Orientation of ammonia–boron trifluoride in 80 kV/cm and 600 GW/cm²

Treat ammonia–boron trifluoride (SMILES [NH3+][B-](F)(F)F) as a rigid symmetric top with B = 4.624 GHz. A static field of 80 kV/cm acts on its dipole of 6.07 D, and a nonresonant laser of 600 GW/cm², polarized along that field, acts on its polarizability anisotropy of 0.38 Å³ (B3LYP/def2-SVPD). The coupling is 0.5034 GHz per D·kV/cm and 0.3163 GHz per Å³·GW/cm². In units of B, rounded, with constants dropped and nuclear spin ignored,

H = J² − 52.9 cos θ − 15.6 cos²θ,

where θ is the angle between axis and field. The angular momentum J has projection M = 1 on the field and K = 1 on the axis. Bound the lowest energy E in this sector, and its ⟨cos θ⟩. All claims are about this model, not about experiment.

Bounds, including derived ones and the tabulated min U and max U, are rounded outwards (lower ones down, upper ones up). Slacks come from the printed numbers.

Put c = cos θ and write the state's θ dependence as (1 + c)f(c). Then H takes f to −(1 − c²)f″ + (−2 + 4c)f′ + (2 − 52.9c − 15.6c²)f. Dropping the derivatives gives E ≥ −66.50, from c = 1. The field-free state f = 1 has ⟨c⟩ = 0.5 and ⟨c²⟩ = 0.4, so E ≤ −30.69.

For f = exp(∫W dc) the local energy is

U = 2 − 52.9c − 15.6c² + (−2 + 4c)W − (1 − c²)(W′ + W²),

and Barta's inequalities put E between its least and greatest values on [−1, 1]. The least is concave in W, so finding a good polynomial W is a convex problem.

W = 5.66 gives U = −41.3556 − 30.26c + 16.4356c², with minimum −55.284 at c = 0.92.

W = 6.3246 − 0.6682c gives U ≈ −49.981565 − 17.813005c + 20.613074c² − 8.452195c³ + 0.446491c⁴, with minima −55.18731 at c = 0.85 and −55.18720 at c = 1.

W = 6.59375 − 1.22345c + 0.28928c² gives U ≈ −53.4415891 − 8.5224131c + 15.8700192c² − 13.6907276c³ + 5.228027c⁴ − 0.7078392c⁵ + 0.0836829c⁶, with minima −55.181191 at c = 0.75 and −55.181220 at c = 0.96.

In the table, Ritz's upper bound uses a polynomial f of one degree more than W. Degree 25 gives E ≤ −55.18077408, which is 24.5 below the field-free state's energy. Slack is the distance from min U up to that bound, relative to 24.5. The moments are those of the dual optimum, an uncertified distribution on the lowest points of U.

degree of W | min U | slack | max U | Ritz | ⟨c⟩ | ⟨c²⟩ | time
0 | −55.29 | 0.45% | 6 | −46.5 | 0.922 | 0.851 | 40 ms
1 | −55.1874 | 0.027% | −2 | −52.2 | 0.921 | 0.854 | 50 ms
2 | −55.18122 | 0.0018% | −9 | −54.32 | 0.921 | 0.854 | 80 ms
3 | −55.180820 | 0.00019% | −14 | −54.98 | 0.921 | 0.854 | 100 ms
5 | −55.18077484 | 3.1×10⁻⁶% | −23 | −55.1761 | 0.921 | 0.854 | 200 ms

The state of degree 25 has ⟨c⟩ = 0.921 and ⟨c²⟩ = 0.854. Altogether −55.18077484 ≤ E ≤ −55.18077408, or about −255.2 GHz for ammonia–boron trifluoride. Barta's lower bound is closer than Ritz's upper one in every row. The constant W = 52.9/4 would make U flat, and the bound exact, if the cos²θ coupling were W² ≈ 175 in place of 15.6.

E is concave in the coupling x = 52.9 of cos θ, with slope −⟨cos θ⟩. Lower bounds on either side (each from its own W), with the Ritz bound at x (rounded up), therefore enclose the slope. W of degree 0 gives E ≥ −46.09 at x = 42.9 and E ≥ −64.53 at 62.9, so (−46.09 + 55.18)/10 ≤ ⟨cos θ⟩ ≤ (−55.18 + 64.53)/10, or 0.909 ≤ ⟨cos θ⟩ ≤ 0.935. W of degree 1 gives E ≥ −52.427 at x = 49.9 and E ≥ −57.953 at 55.9, so (−52.427 + 55.18)/3 ≤ ⟨cos θ⟩ ≤ (−55.18 + 57.953)/3, or 0.9176 ≤ ⟨cos θ⟩ ≤ 0.9244. W of degree 5 gives E ≥ −55.0886935 at x = 52.8 and E ≥ −55.2728614 at 53, so (−55.0886935 + 55.180774)/0.1 ≤ ⟨cos θ⟩ ≤ (−55.180774 + 55.2728614)/0.1, or 0.920805 ≤ ⟨cos θ⟩ ≤ 0.920874. The mean dipole of ammonia–boron trifluoride along the field is between 5.58928 and 5.58971 D.

Gaps and ratios use the printed bounds unless stated. Intermediate decimals and uncertified values are each rounded from full precision. The final lower bound is the table's at degree 5.